N-representability conditions beyond T1 and T2: one C–C σ bond and two C–N π bonds of acrylonitrile with its C2–C3 bond stretched to 2.85 Å

Acrylonitrile (C₃H₃N, SMILES C=CC#N, with its heavy atoms numbered from the left), with its C2–C3 bond stretched from 1.41 to 2.85 Å. It lies in the xy plane. Bond lengths in Å: C3–N 1.15. We keep 6 electrons in 6 atom-centred combinations of RHF/6-31G orbitals, and freeze the other 22. They are 1 = p(C2→C3), 2 = sp(C3→C2), 3 = p(C3), 4 = p(N), 5 = pz(C3), 6 = pz(N).

H = Σ h_pq E_pq + ½ Σ (pq|rs)(E_pq E_rs − δ_qr E_ps), where E_pq = a_p†a_q + b_p†b_q, and a and b annihilate up and down electrons. Our bounds are for this finite model, defined by these rounded integrals, with h_pq = h_qp, (pq|rs) = (qp|rs) = (rs|pq) and all others zero. All energies are in millihartree.
h11 = −1264, h22 = −2471, h33 = −2416, h44 = −2340, h55 = −2416, h66 = −2340, h12 = −84, h13 = 1, h34 = −160, h56 = −161
(11|11) = 614, (11|22) = 262, (11|33) = 211, (11|44) = 150, (11|55) = 211, (11|66) = 150, (22|22) = 631, (22|33) = 549, (22|44) = 297, (22|55) = 549, (22|66) = 297, (33|33) = 628, (33|44) = 371, (33|55) = 563, (33|66) = 362, (44|44) = 748, (44|55) = 362, (44|66) = 671, (55|55) = 628, (55|66) = 371, (66|66) = 748
(12|12) = 5, (13|13) = 1, (14|14) = 1, (15|15) = 1, (16|16) = 1, (23|23) = 82, (24|24) = 2, (25|25) = 82, (26|26) = 2, (34|34) = 6, (35|35) = 33, (36|36) = 1, (45|45) = 1, (46|46) = 39, (56|56) = 6
(11|12) = −19, (11|34) = −3, (11|56) = −3, (22|12) = −4, (22|34) = −16, (22|56) = −16, (33|12) = −5, (33|34) = −9, (33|56) = −8, (44|12) = −4, (44|34) = −15, (44|56) = −14, (55|12) = −5, (55|34) = −8, (55|56) = −9, (66|12) = −4, (66|34) = −14, (66|56) = −15
(12|34) = 1, (12|56) = 1, (13|23) = 2, (14|23) = 1, (15|25) = 2, (16|25) = 1, (23|24) = −8, (25|26) = −8, (34|56) = 4, (35|46) = 5, (36|45) = 1, (36|46) = −1, (45|46) = −1

We want a narrow window on the energy E of the lowest singlet. What should we reach for if even the three-index conditions T1 and T2 aren't enough? The variational 2-RDM (two-electron reduced density matrix) lower bound, or bootstrap, is a semidefinite program. Its unknowns are the one- and two-body moments (expectation values), and it minimizes ⟨H⟩ under conditions that the true state meets. The moments that it finds, the minimizer, need not be those of any state. They can be taken real, and averaged over spin rotations and the changes of orbitals' signs that leave H unchanged. We start with the sum rules ⟨N⟩ = 6, ⟨E_pq N⟩ = 6⟨E_pq⟩ and ⟨S²⟩ = 0, and with ⟨O†O⟩ ≥ 0 for every O that removes two electrons (the P condition), adds two (Q) or moves one (G). Once we have added the three-index conditions, we set a target for the gap. At each step we try several further conditions, and keep the cheapest that meets the target, or else the cheapest that gains at least three quarters as much as the best.

For orbital 1, say, α1 = a1†a1, β1 = b1†b1, α1′ = 1 − α1, n1 = E11, q1 = n1 − 1, S1 is its spin, and s1 projects on single occupation. A configuration lists the number of electrons in each orbital. The upper bound comes from a trial state, here the lowest singlet eigenvector, at −8751.502. Its main configurations, with their weights rounded down, are 111111 23.1%, 021111 17.1%, 021102 7.2%, 020211 7.2%, 111102 6.6%, 110211 6.6%. Numbers are computed in floating point unless they are called proved. Proved bounds are rounded outwards. Unproved energies and gains can be off by 1 in their last digit, as we round them so that they add up. Working uses the printed numbers, an expectation value given without working uses the unrounded moments, and a 0 may be a small number rounded.

P, Q and G give −8763.736, which leaves a gap of 12.234. We show a few of the moments, rounded, in units of 10⁻³. We mostly pick ones that differ a lot from the trial state's, or that a test below depends on.
moment | meaning | trial state | minimizer
s1 | p(C2→C3) singly occupied | 537 | 558
S1·S3 | spin correlation of p(C2→C3) and p(C3) | −42 | −50
S2·S3 | spin correlation of sp(C3→C2) and p(C3) | 36 | 48
S2·S5 | spin correlation of sp(C3→C2) and pz(C3) | 36 | 47
E32² | a pair from sp(C3→C2) to p(C3) | −19 | −47
E52² | a pair from sp(C3→C2) to pz(C3) | −19 | −47
E61E62 | electrons from p(C2→C3) to pz(N) and from sp(C3→C2) to pz(N) | −9 | −43
Against the trial state, the minimizer changes the terms of H that move no electrons by −19.68. Among the others, it saves most on moving a pair from sp(C3→C2) to p(C3) (−2.33), then a pair from sp(C3→C2) to pz(C3) (−2.32).

Erdahl's T1 condition is ⟨O†O + OO†⟩ ≥ 0 for any sum O of products of three annihilators. The three-body terms cancel. T2 is like T1, but for products of a creator followed by two annihilators. The negative eigenvalues of the whole T1 matrix, over spin orbitals, add up to −336 in those units, with most weight on products of the orbitals 112 (7%), 234 (5%), 256 (5%) and 123 (5%). Those of T2 add up to −1600, led by 2†12 (3%), 1†34 (2%), 1†56 (2%) and 4†12 (2%).

To find the numbered tests, we scan thousands of simple inequalities at the minimizer, and pick a few that it breaks, favouring short ones with a large estimated gain.

(1) This tests the amplitude for moving two electrons from p(C2→C3) and sp(C3→C2) to p(N) with the T1 operators u = a1b1a2, v = a1a4b4 and w = a1a6b6, writing (u,v) for ⟨u†v + vu†⟩.
(u,u) = ⟨α1β1α2 + α1′β1′α2′⟩ = ⟨½ − ½ s1 + ½ q1q2⟩ = 500 − ½(558) + ½(−448) = −3, which is already impossible
(v,v) = ⟨α1α4β4 + α1′α4′β4′⟩ = ⟨½ − ½ s4 + ½ q1q4⟩ = 500 − ½(637) + ½(−56) = 153.5
(w,w) = ⟨α1α6β6 + α1′α6′β6′⟩ = ⟨½ − ½ s6 + ½ q1q6⟩ = 500 − ½(637) + ½(−56) = 153.5
(u,v) = ⟨−a4†b4†b1a2⟩ = ⟨−½ E41E42⟩ = −½(−43) = 21.5
(u,w) = ⟨−a6†b6†b1a2⟩ = ⟨−½ E61E62⟩ = −½(−43) = 21.5
(v,w) = ⟨a6†b6†b4a4⟩ = ⟨½ E64²⟩ = ½(−14) = −7
For O = 9u − v − w, (O,O) = 81(−3) + 153.5 + 153.5 − 18(21.5) − 18(21.5) + 2(−7) = −724, which is impossible. The trial state gives 257.

T2′ extends T2 by letting each of its two squares add its own single annihilators, on any of the same orbitals, to O.
Adding all of T1, which costs 2695, leaves 3.780. Adding all of T2′ as well, which costs 30201, leaves 1.022.

Step 1. Together they give −8752.524, which leaves a gap of 1.022. We set a target of 0.07. The unit is now 10⁻⁴.
moment | meaning | trial state | minimizer
S1·S5 | spin correlation of p(C2→C3) and pz(C3) | −418 | −428
S2·S4 | spin correlation of sp(C3→C2) and p(N) | −419 | −430
S2·S6 | spin correlation of sp(C3→C2) and pz(N) | −418 | −428
E32² | a pair from sp(C3→C2) to p(C3) | −186 | −192
E43E65 | electrons from p(C3) to p(N) and from pz(C3) to pz(N) | 6941 | 6843
Against the trial state, the minimizer changes the terms of H that move no electrons by −2.93. Among the others, it saves most on moving two electrons from p(C3) and pz(C3) to p(N) and pz(N) (−0.06), then a pair from sp(C3→C2) to p(C3) (−0.05), then a pair from sp(C3→C2) to pz(C3) (−0.04).

We can ask that a few orbitals have a positive reduced density matrix, with only the electron numbers and spins that the other orbitals can complete. Its higher moments are new unknowns, shared with any other condition on those orbitals. Three-positivity is ⟨O†O⟩ ≥ 0 for every O with terms of degree one and three, with the three-body moments as new unknowns.
A condition's cost is its number of Lagrange multipliers: one for an equation or inequality, and r(r + 1)/2 for each spin block with r rows, which makes 2034 for P, Q and G. Its least eigenvalue is that of its matrix at the current minimizer, in the moments' units, with a row for each distinct product of operators. Its gain is the rise in the bound when we add it and solve again. A density matrix has a row for each allowed state. Higher moments are chosen to make the least eigenvalue as large as possible, even where kept conditions share them.
To search for good orbitals for a type and size of condition, we find its least eigenvalue on up to 20 sets, and try those where it is lowest.
condition | cost | least eigenvalue | gain
density matrix of {1,2,3} | 105 | 0 | 0.000
density matrix of {1,3,4,6} | 860 | −0.16 | 0.294
density matrix of {1,4,5,6} | 860 | −0.16 | 0.295
density matrix of {2,3,4,6} | 860 | −0.15 | 0.306
density matrices of all triples | 2100 | 0 | 0.000
three-positivity on {2,4,5,6} | 5732 | −3.6 | 0.124
three-positivity on {1,3,4,5,6} | 21330 | −8.3 | 0.726
three-positivity on {2,3,4,5,6} | 21330 | −9.2 | 0.767
We keep three-positivity on {2,3,4,5,6}, and the gap falls to 0.255.

Step 2.
moment | meaning | trial state | minimizer
S1·S5 | spin correlation of p(C2→C3) and pz(C3) | −418 | −425
S2·S4 | spin correlation of sp(C3→C2) and p(N) | −419 | −427
S2·S6 | spin correlation of sp(C3→C2) and pz(N) | −418 | −425
E32² | a pair from sp(C3→C2) to p(C3) | −186 | −191
E52² | a pair from sp(C3→C2) to pz(C3) | −186 | −191

The Brillouin conditions are ⟨[H, E_pq]⟩ = 0, which holds in any eigenstate.
condition | cost | least eigenvalue | gain
Brillouin conditions | 15 | – | 0.000
density matrix of {1,2,3} | 105 | 0 | 0.000
density matrix of {1,2,3,4} | 860 | −0.05 | 0.026
density matrix of {1,2,3,5} | 860 | −0.01 | 0.094
density matrix of {1,2,5,6} | 860 | −0.05 | 0.026
three-positivity on {1,2,3,4} | 5732 | −1.3 | 0.010
three-positivity on {1,2,3,4,6} | 21330 | −3.1 | 0.074
three-positivity on {1,2,4,5,6} | 21330 | −3.1 | 0.074
three-positivity on {1,3,4,5,6} | 21330 | 0.02 | 0.000
The last addition has cut the gain of three-positivity on {1,3,4,5,6} from 0.726 to 0.000. We keep the density matrix of {1,2,3,5}, and the gap falls to 0.161.

Step 3. The unit is now 10⁻⁵.
moment | meaning | trial state | minimizer
S1·S5 | spin correlation of p(C2→C3) and pz(C3) | −4175 | −4215
S2·S4 | spin correlation of sp(C3→C2) and p(N) | −4193 | −4231
S2·S6 | spin correlation of sp(C3→C2) and pz(N) | −4176 | −4215
E32² | a pair from sp(C3→C2) to p(C3) | −1859 | −1885
E52² | a pair from sp(C3→C2) to pz(C3) | −1856 | −1882

condition | cost | least eigenvalue | gain
density matrix of {1,2,4} | 105 | 0.17 | 0.000
density matrix of {1,2,3,4} | 860 | −0.24 | 0.029
density matrix of {1,2,5,6} | 860 | −0.24 | 0.029
density matrix of {1,3,4,6} | 860 | −0.10 | 0.026
three-positivity on {1,2,3,4} | 5732 | −4.6 | 0.009
three-positivity on {1,2,3,4,6} | 21330 | −11 | 0.023
three-positivity on {1,2,4,5,6} | 21330 | −11 | 0.023
We keep the density matrix of {1,2,3,4}, and the gap falls to 0.132.

Step 4.
moment | meaning | trial state | minimizer
S1·S3 | spin correlation of p(C2→C3) and p(C3) | −4193 | −4225
S2·S3 | spin correlation of sp(C3→C2) and p(C3) | 3624 | 3649
S2·S4 | spin correlation of sp(C3→C2) and p(N) | −4193 | −4225
E32² | a pair from sp(C3→C2) to p(C3) | −1859 | −1879
E52² | a pair from sp(C3→C2) to pz(C3) | −1856 | −1879
Against the trial state, the minimizer changes the terms of H that move no electrons by −0.426. Among the others, it saves most on moving a pair from sp(C3→C2) to pz(C3) (−0.019), then a pair from sp(C3→C2) to p(C3) (−0.016), then two electrons from sp(C3→C2) and pz(C3) to p(C2→C3) and pz(N) (−0.007).

condition | cost | least eigenvalue | gain
density matrix of {1,2,6} | 105 | 0.12 | 0.000
density matrix of {1,2,5,6} | 860 | −0.31 | 0.028
density matrix of {1,4,5,6} | 860 | −0.09 | 0.035
density matrix of {2,4,5,6} | 860 | −0.07 | 0.056
three-positivity on {1,2,5,6} | 5732 | −5.9 | 0.011
three-positivity on {1,2,3,5,6} | 21330 | −9.5 | 0.023
three-positivity on {1,2,4,5,6} | 21330 | −9.9 | 0.023
We keep the density matrix of {2,4,5,6}, and the gap falls to 0.076.

We stop here, at our limit of four steps.

These four additions cost 23910, and fall short of the target. Leaving out each addition in turn would lose 0.497, 0.096, 0.032 and 0.056. With our additions but without T2′, the gap would be 0.086.

For the conditions that we kept, the Lagrange multipliers write H as a constant plus terms with nonnegative expectation values (a sum-of-squares certificate, too long to print). Rounding them and the trial state, checking in exact arithmetic and rounding the result outwards proves −8751.579 ≤ E ≤ −8751.501.
Evaluating the certificate in the trial state shows where the remaining gap is, rounded so as to add up: 0.015 in all of T2′, 0.051 in three-positivity on {2,3,4,5,6}, 0.003 in the density matrix of {1,2,3,5}, 0.003 in the density matrix of {1,2,3,4} and 0.004 in the density matrix of {2,4,5,6}. The other conditions have under 0.001 each.